Bottom of the lowest band, from local energies, in a centred rectangular lattice with plane group c2mm

A particle in the infinite continuum has H = −∇² + V, where

V = −1.5 C₁ − 0.8 C₂
C₁ = cos x cos y
C₂ = cos x cos 3y

The coordinates are the phases bᵢ·r of the conventional cell's reciprocal basis, so ∇² = ∂x² + 0.5∂y², with energies in units of ħ²b₁²/2m. Reciprocal vectors G = (h, j) have integer entries with h + j even, and |G|² = h² + 0.5j². Bound the least energy E₀, which is measured from V's mean.

Bounds are rounded outwards (lower ones down, upper ones up). Percentages come from the printed numbers.

Term by term, V ≥ v = −(1.5×1 + 0.8×1) = −2.3. To improve on E₀ ≥ −2.3, write H = (∇ + ∇S)†·(∇ + ∇S) + ε, with S real and periodic. Here ε = V + ∇²S − |∇S|² is the local energy of exp(−S). The first term is nonnegative and annihilates exp(−S), so min ε ≤ E₀ ≤ max ε (Barta).

Build S from C₁ and C₂. Each symmetrized wave C below has −∇²C = tC, so its coefficient in ∇Cᵢ·∇Cⱼ is that in CᵢCⱼ times (tᵢ + tⱼ − t)/2.

wave | t | size at most
C₁ | 1.5 | 1
C₂ | 5.5 | 1
C₃ = cos 2y | 2 | 1
C₄ = cos 2x | 4 | 1
C₅ = cos 2x cos 2y | 6 | 1
C₆ = cos 4y | 8 | 1
C₇ = cos 2x cos 4y | 12 | 1
C₈ = cos 6y | 18 | 1
C₉ = cos 2x cos 6y | 22 | 1

C₁² = 1/4 + (1/4) C₃ + (1/4) C₄ + (1/4) C₅, so |∇C₁|² = 3/8 + (1/8) C₃ − (1/8) C₄ − (3/8) C₅
C₁C₂ = (1/4) C₃ + (1/4) C₅ + (1/4) C₆ + (1/4) C₇, so ∇C₁·∇C₂ = (5/8) C₃ + (1/8) C₅ − (1/8) C₆ − (5/8) C₇
C₂² = 1/4 + (1/4) C₄ + (1/4) C₈ + (1/4) C₉, so |∇C₂|² = 11/8 + (7/8) C₄ − (7/8) C₈ − (11/8) C₉

For S = s₁C₁ + s₂C₂, ε has mean −0.375 s₁² − 1.375 s₂², and its terms include C₁ times −1.5 − 1.5 s₁ and C₂ times −0.8 − 5.5 s₂.

The coefficients −1 and −8/55 would make ∇²S cancel V. Tuned for a term-by-term estimate, S = −0.57 C₁ − 0.14 C₂ gives
ε = −0.1487875 − 0.645 C₁ − 0.03 C₂ − 0.1403625 C₃ + 0.0234625 C₄ + 0.1018875 C₅ + 0.01995 C₆ + 0.09975 C₇ + 0.01715 C₈ + 0.02695 C₉.
The waves add up to at most 1.1046 in size, so E₀ ≥ −1.254.

Tuned for the true minimum, S = −0.64 C₁ − 0.14 C₂ gives
ε = −0.18055 − 0.54 C₁ − 0.03 C₂ − 0.1632 C₃ + 0.03405 C₄ + 0.1312 C₅ + 0.0224 C₆ + 0.112 C₇ + 0.01715 C₈ + 0.02695 C₉.
Subdivision proves −0.742 ≤ ε ≤ 0.58 everywhere.

Since min ε is concave in S, it can be maximized numerically, and then proved by subdivision. The listed waves join S in order of their terms' sizes in the last ε above. The shortfall is measured from the upper end of −0.421223 ≤ E₀ ≤ −0.421222, which Ritz's method and a Schur complement give in 475 fully symmetric functions (the ground state is positive, so it has that symmetry).

waves in S | rounded coefficients of C₁, C₂ | E₀ ≥ | relative shortfall | time
C₁ and C₂ | −0.64, −0.14 | −0.742 | 76% | 20 ms
+ C₃, C₅ | −0.89, −0.081 | −0.492 | 17% | 20 ms
+ C₄, C₇, C₉ | −0.94, −0.087 | −0.482 | 14% | 53 ms
+ C₆, C₈ | −0.90, −0.097 | −0.461 | 9.4% | 72 ms
+ 9 more from the previous row's ε | −0.99, −0.10 | −0.4247 | 0.83% | 0.4 s
+ 18 more from the previous row's ε | −1.0, −0.11 | −0.42139 | 0.040% | 3.6 s

Second-order perturbation theory gives −1.5²×(1/4)/1.5 − 0.8²×(1/4)/5.5 ≈ −0.4041, which is provably too high, by about 4.1% of |E₀|.

Scale V by λ, and compare the first row's bound and relative shortfall with those of the Schur complement on the 5 functions of least t, which lowers λV among the rest to a floor proved afresh for each λ. Barta's bounds use the unrounded coefficients.

λ | E₀ at most | floor of λV | rounded coefficients in S | Barta | Schur
0.25 | −0.0253988 | −0.575 | −0.22, −0.039 | −0.0707 (178%) | −0.0254070 (0.032%)
1 | −0.421222 | −2.3 | −0.64, −0.14 | −0.742 (76%) | −0.4296 (2.0%)
4 | −4.62 | −9.2 | −1.5, −0.38 | −5.21 (13%) | −5.95 (29%)
16 | −27.10 | −36.8 | −3.2, −0.85 | −27.77 (2.5%) | −38.3 (41%)

Barta's bound is the higher only at λ = 4 and 16.